The Ising ferromagnet in a field on a three-dimensional net with coordination 3, 4 and 7, from its Lee–Yang zeros

The infinite net has sites A, B and C in each cell (r₁,r₂,r₃). The bonds are A–A(0,1,0), A–A(0,0,1), A–B(−1,0,0), A–C, A–C(0,−1,−1), B–B(0,0,1), B–C and their translates, where a bare letter means cell 0. Relative to all spins up, each bond of unlike spins has weight u = e^(−2βJ) = 3/5, and each down spin z = e^(−2βh) = 1/3. Bound p = lim (ln Z)/N per site.

Bounds, including that on the zeros' angle, are rounded outwards (lower ones down, upper ones up). Gaps come from the printed numbers.

By Lee and Yang all zeros lie at z = e^(iθ), so p is the mean of g(x) = ½ ln(4/9 + (1/3)x) over x = 2 − 2cos θ in [0, 4], and g's derivatives alternate in sign. The cluster expansion p = Σ bₖzᵏ gives cₖ = ⟨cos kθ⟩ = −k bₖ, and then ⟨x⟩ = 2 − 2c₁, ⟨x²⟩ = 6 − 8c₁ + 2c₂, and so on.

A cell has one site of coordination 3, one site of coordination 4 and one site of coordination 7, seven bonds, no triangles and four four-rings. Expanding the density of down spins on Weitz's tree of self-avoiding walks gives, per cell of three sites:
3b₁ = u³ + u⁴ + u⁷, so c₁ ≈ −0.1245
3b₂ = u⁵ + (1/2)u⁶ − u⁷ + (1/2)u⁸ + u⁹ − 2u¹⁰ − u¹¹ + 2u¹² − (5/2)u¹⁴, so c₂ ≈ −0.05216
3b₃ = 2u⁷ − (11/3)u⁹ + 2u¹⁰ + u¹¹ − (20/3)u¹² + 7u¹³ + 9u¹⁴ − 17u¹⁵ − 9u¹⁶ + 17u¹⁷ + 5u¹⁸ − 16u¹⁹ + (31/3)u²¹, so c₃ ≈ −0.02855
3b₄ = u⁸ + 3u⁹ − (9/2)u¹⁰ − 9u¹¹ + (53/4)u¹² + 2u¹³ − (33/2)u¹⁴ + 37u¹⁵ − (19/4)u¹⁶ − 96u¹⁷ + (105/2)u¹⁸ + 121u¹⁹ − 131u²⁰ − 106u²¹ + (357/2)u²² + 79u²³ − 155u²⁴ − 31u²⁵ + 118u²⁶ − (209/4)u²⁸, so c₄ ≈ −0.01788
3b₅ = 3u¹⁰ + 2u¹¹ − 19u¹² + 52u¹⁴ − (154/5)u¹⁵ − 40u¹⁶ + 144u¹⁷ − 142u¹⁸ − 293u¹⁹ + (2691/5)u²⁰ + 166u²¹ − 1112u²² + 365u²³ + 1576u²⁴ − 1080u²⁵ − 1528u²⁶ + 1726u²⁷ + 1144u²⁸ − 1826u²⁹ − 681u³⁰ + 1404u³¹ + 209u³² − 872u³³ + (1476/5)u³⁵, so c₅ ≈ −0.01048
The next cₖ are about −0.0104, −0.00920, −0.00880.

For k = 0, 1, …, the moments mₖ = ⟨xᵏ⟩ begin 1, 175708/78125, then about 6.89193, 23.1671, 81.4474, 294.017. The means of (4 − x)xᵏ begin 136792/78125, then about 2.10432, 4.40062, 11.2209, 31.7729. These means, and the rules and series below, use the unrounded cₖ.

A Gauss, Radau or Lobatto rule replaces the spectrum by a few weighted nodes with the same moments up to order K, fixing none, one or both ends of x's range as nodes. The others are the roots of a polynomial that is orthogonal under the weight which vanishes at those ends. The rule integrates a Hermite interpolant of g, whose remainder has one sign, so rules with a node at 0 give lower bounds and the others upper bounds.
K = 1: Lobatto gives 0.4377 g(0) + 0.5623 g(4) ≈ −0.1775 + 0.1618, so p ≥ −0.016.
   Gauss gives g(2.249), so p ≤ 0.089.
K = 2: Radau gives 0.2661 g(0) + 0.7339 g(3.064) ≈ −0.108 + 0.140, so p ≥ 0.032.
   Radau gives 0.62574 g(1.2018) + 0.37426 g(4) ≈ −0.053 + 0.108, so p ≤ 0.055.
K = 3: Lobatto gives 0.1861687 g(0) + 0.52718 g(2.0912) + 0.2866533 g(4) ≈ −0.07548 + 0.03489 + 0.08247, so p ≥ 0.0418.
   Gauss, from the roots of x² − 4.18113x + 2.51171, gives 0.44187 g(0.72720) + 0.5581 g(3.454) ≈ −0.08299 + 0.13042, so p ≤ 0.0475.
K = 4: Radau, from the roots of x² − 5.1056x + 5.3447, gives 0.1410 g(0) + 0.4035 g(1.470) + 0.4555 g(3.635) ≈ −0.0572 − 0.0137 + 0.1149, so p ≥ 0.0440.
   Radau, from the roots of x² − 3.169588x + 1.296004, gives 0.33532 g(0.48227) + 0.43527 g(2.6873) + 0.22941 g(4) ≈ −0.08420 + 0.06373 + 0.06600, so p ≤ 0.0456.

Gaps are relative to the last row's midpoint, p ≈ 0.0448.
K | p ≥ | p ≤ | gap/p
5 | 0.04461 | 0.04503 | 0.94%
6 | 0.04476 | 0.04489 | 0.29%
7 | 0.044810 | 0.044845 | 0.078%
8 | 0.0448225 | 0.0448326 | 0.023%
These rules and 8 exact moments took 2 s. Up to K = 1 the lower rules don't beat the trivial p ≥ 0. The cluster expansion begins with about 0.04151 + 0.002898 + 0.0003524 + 5.518×10⁻⁵ ≈ 0.04482. Over a range of z, until the bounds grow wide, K = 8 gives:
z | p ≥ | p ≤
1/10 | 0.012723 | 0.012724
1/4 | 0.032931 | 0.032932
1/3 | 0.044822 | 0.044833
1/2 | 0.07017 | 0.07054
3/4 | 0.107 | 0.121

The magnetization is M = ⟨(8/9)/(4/9 + (1/3)x)⟩. That function's derivatives have the opposite signs, so the K = 8 rules swap sides and give 0.90261 ≤ M ≤ 0.90280. The lowest node of the upper rule for p, x = 0.155, proves that zeros come within 0.397 radians of z = 1.